Bound states of a waveguide link with two leads

· · · · · · ↑
· · · · · A B
· · · · · C ·
· · · D E F ·
· G H I · · ·
← J · · · · ·

A to J are unit squares. Each arrow continues its row or column to infinity. With hard walls, bound the eigenvalues λₙ of −∇² below the continuum.

Bounds are rounded outwards (lower ones down, upper ones up). Gaps and binding energies come from the printed numbers.

The leads are 1 wide, so the continuum's edge is π² = 9.869604. Hersch's method gives each shared border its own number p, and adds p∫ψ² over that border to the energy on one side and −p∫ψ² on the other, which changes nothing in total. Each piece then separates into intervals with these Robin coefficients at their ends (∞ at walls), and λ₁ is at least the lowest piece's level. The table gives each interval's two coefficients and its ground state, with rounded constants and coordinates measured within the piece, and adds up the exact levels, each rounded down.

piece | x ends: ground state | y ends: ground state | level ≥
A | (∞, 0.2): sin(1.69x) | (1.1, ∞): sin(2.06(1−y)) | 2.85 + 4.24 = 7.09
B | (−0.2, ∞): sin(1.43(1−x)) | (∞, 1.68): sin(2.22y) | 2.05 + 4.92 = 6.97
C | (∞, ∞): sin(πx) | (−1.2, −1.1): cosh(1.68(1−y) − 0.78) | 9.86 − 2.83 = 7.03
D | (∞, 1.5): sin(2.17x) | (−0.1, ∞): sin(1.50(1−y)) | 4.72 + 2.26 = 6.98
E | (−1.5, −0.1): cosh(1.63(1−x) − 0.061) | (∞, ∞): sin(πy) | −2.68 + 9.86 = 7.18
F | (0.1, ∞): sin(1.63(1−x)) | (∞, 1.2): sin(2.09y) | 2.66 + 4.37 = 7.03
G | (∞, 1.1): sin(2.06x) | (0.2, ∞): sin(1.69(1−y)) | 4.24 + 2.85 = 7.09
H | (−1.1, −1.2): cosh(1.68x − 0.78) | (∞, ∞): sin(πy) | −2.83 + 9.86 = 7.03
I | (1.2, ∞): sin(2.09(1−x)) | (∞, 0.1): sin(1.63y) | 4.37 + 2.66 = 7.03
J | (1.68, ∞): sin(2.22(1−x)) | (∞, −0.2): sin(1.43y) | 4.92 + 2.05 = 6.97

The leads at B and J, with p = −1.68, have π² − 1.68² ≥ 7.04. So λ₁ ≥ 6.97.

Cutting off a lead 1.5 widths down with a Robin wall of coefficient κ leaves a tail that costs at least its threshold minus κ². So λₙ is at least the smaller of that and the cut region's n-th level, which finite elements bound by Lehmann–Goerisch. The same functions, with tails that decay at the rate κ, give upper bounds. Binding is the edge minus the upper bound.

n | κ | lower | upper | binding/edge | gap/binding
1 | 1.255 | 8.29189 | 8.29218 | 16.0% | 0.018%
2 | 1.186 | 8.46124 | 8.46159 | 14.3% | 0.025%
3 | 1.067 | 8.73019 | 8.73071 | 11.5% | 0.046%
4 | 0.5632 | 9.55199 | 9.55228 | 3.22% | 0.091%

Neumann cuts at the arrows' tails leave level 5 at or above 11.14, so exactly four levels lie below the edge. The maps give the trial probabilities in percent (uncertified), with the sign of ψ, or ± where both signs matter.

n = 1, with 4% in the leads:
 ·  ·  ·  ·  3  2
 ·  ·  ·  ·  2  ·
 ·  · 18  7  4  ·
15 13 20  ·  ·  ·
12  ·  ·  ·  ·  ·

n = 2, with 11% in the leads:
  ·   ·   ·   · +30 +28
  ·   ·   ·   · +12   ·
  ·   ·  <1  +1  +4   ·
 −6  −2  −1   ·   ·   ·
 −5   ·   ·   ·   ·   ·

n = 3, with 10% in the leads (rounding makes the sum 97%):
  ·   ·   ·   ·  +3  +4
  ·   ·   ·   ·  <1   ·
  ·   · −18  −8  −2   ·
+16  ±2 −13   ·   ·   ·
+21   ·   ·   ·   ·   ·

n = 4, with 10% in the leads:
  ·   ·   ·   ·  −1  −7
  ·   ·   ·   · +14   ·
  ·   ·  −3 +12 +39   ·
 <1  −3  −9   ·   ·   ·
 +2   ·   ·   ·   ·   ·